The Ising ferromagnet in a field on the square lattice with third neighbours, from its Lee–Yang zeros

The infinite square lattice with third neighbours has a site at each integer (r₁,r₂). Bonds join sites that differ by (1,0), (0,1), (2,0) or (0,2). Relative to all spins up, each bond of unlike spins has weight u = e^(−2βJ) = 5/6, and each down spin z = e^(−2βh) = 1/4. Bound p = lim (ln Z)/N per site.

Bounds are rounded outwards (lower ones down, upper ones up), and the table's gaps come from the printed numbers.

By Lee and Yang all zeros lie at z = e^(iθ), so p is the mean of g(x) = ½ ln(9/16 + (1/4)x) over x = 2 − 2cos θ in [0, 4], and g's derivatives alternate in sign. The cluster expansion p = Σ bₖzᵏ gives cₖ = ⟨cos kθ⟩ = −k bₖ, and then ⟨x⟩ = 2 − 2c₁, ⟨x²⟩ = 6 − 8c₁ + 2c₂, and so on.

A cell has one site of coordination 8, four bonds, two triangles and six four-rings. Expanding the density of down spins on Weitz's tree of self-avoiding walks gives:
b₁ = u⁸, so c₁ ≈ −0.2326
b₂ = 4u¹⁴ − (9/2)u¹⁶, so c₂ ≈ −0.1363
b₃ = 2u¹⁸ + 22u²⁰ − 58u²² + (103/3)u²⁴, so c₃ ≈ −0.09074
b₄ = 2u²² + 32u²⁴ + 92u²⁶ − 602u²⁸ + 802u³⁰ − (1305/4)u³², so c₄ ≈ −0.05864
b₅ = 2u²⁶ + 69u²⁸ + 248u³⁰ − 111u³² − 5068u³⁴ + 12601u³⁶ − 11238u³⁸ + (17486/5)u⁴⁰, so c₅ ≈ −0.03438
b₆ = 6u³⁰ + 152u³² + 790u³⁴ + 413u³⁶ − 7296u³⁸ − 30399u⁴⁰ + (466450/3)u⁴² − 238933u⁴⁴ + 160234u⁴⁶ − (80901/2)u⁴⁸, so c₆ ≈ −0.01517

For k = 0, 1, …, the moments mₖ = ⟨xᵏ⟩ begin 1, 2070241/839808, then about 7.58794, 25.5229, 89.7493, 324.029. The means of (4 − x)xᵏ begin 1288991/839808, then about 2.27260, 4.82886, 12.3423, 34.9684. These means, and the rules and series below, use the unrounded cₖ.

A Gauss, Radau or Lobatto rule replaces the spectrum by a few weighted nodes with the same moments up to order K, fixing none, one or both ends of x's range as nodes. The others are the roots of a polynomial that is orthogonal under the weight which vanishes at those ends. The rule integrates a Hermite interpolant of g, whose remainder has one sign, so rules with a node at 0 give lower bounds and the others upper bounds.
K = 1: Lobatto gives 0.3837 g(0) + 0.6163 g(4) ≈ −0.1104 + 0.1375, so p ≥ 0.027.
   Gauss gives g(2.465), so p ≤ 0.083.
K = 2: Radau gives 0.1991 g(0) + 0.8009 g(3.078) ≈ −0.0573 + 0.1148, so p ≥ 0.0575.
   Radau gives 0.6092 g(1.481) + 0.3908 g(4) ≈ −0.0212 + 0.0872, so p ≤ 0.0660.
K = 3: Lobatto gives 0.1163 g(0) + 0.57037 g(2.1248) + 0.3133 g(4) ≈ −0.0335 + 0.0255 + 0.0699, so p ≥ 0.0619.
   Gauss, from the roots of x² − 4.512x + 3.534, gives 0.4161 g(1.009) + 0.5839 g(3.503) ≈ −0.0426 + 0.1061, so p ≤ 0.0635.
K = 4: Radau, from the roots of x² − 5.1638525x + 5.5413200, gives 0.07212399 g(0) + 0.4312094 g(1.521255) + 0.4966666 g(3.642597) ≈ −0.02075 − 0.01270 + 0.09620, so p ≥ 0.06275.
   Radau, from the roots of x² − 3.5469334x + 2.1056645, gives 0.30431 g(0.75390) + 0.453229 g(2.79304) + 0.24246 g(4) ≈ −0.043575 + 0.052510 + 0.054103, so p ≤ 0.06304.

Gaps are relative to the last row's midpoint, p ≈ 0.0629.
K | p ≥ | p ≤ | gap/p
5 | 0.062903 | 0.062958 | 0.087%
6 | 0.062931 | 0.062943 | 0.019%
These rules and 6 exact moments took 0.9 s. The cluster expansion begins with about 0.05814 + 0.004259 + 0.0004726 + 5.726×10⁻⁵ ≈ 0.06293. Over a range of z, K = 6 gives:
z | p ≥ | p ≤
1/10 | 0.023970 | 0.023971
1/4 | 0.062931 | 0.062943
1/2 | 0.1375 | 0.1386
3/4 | 0.221 | 0.234
9/10 | 0.263 | 0.302

The magnetization is M = ⟨(15/16)/(9/16 + (1/4)x)⟩. That function's derivatives have the opposite signs, so the K = 6 rules swap sides and give 0.86326 ≤ M ≤ 0.86341. Using only |cₖ| ≤ 1 beyond order 6 would leave a gap of 2.2×10⁻⁵ in p, 1.8 times the one in the row K = 6.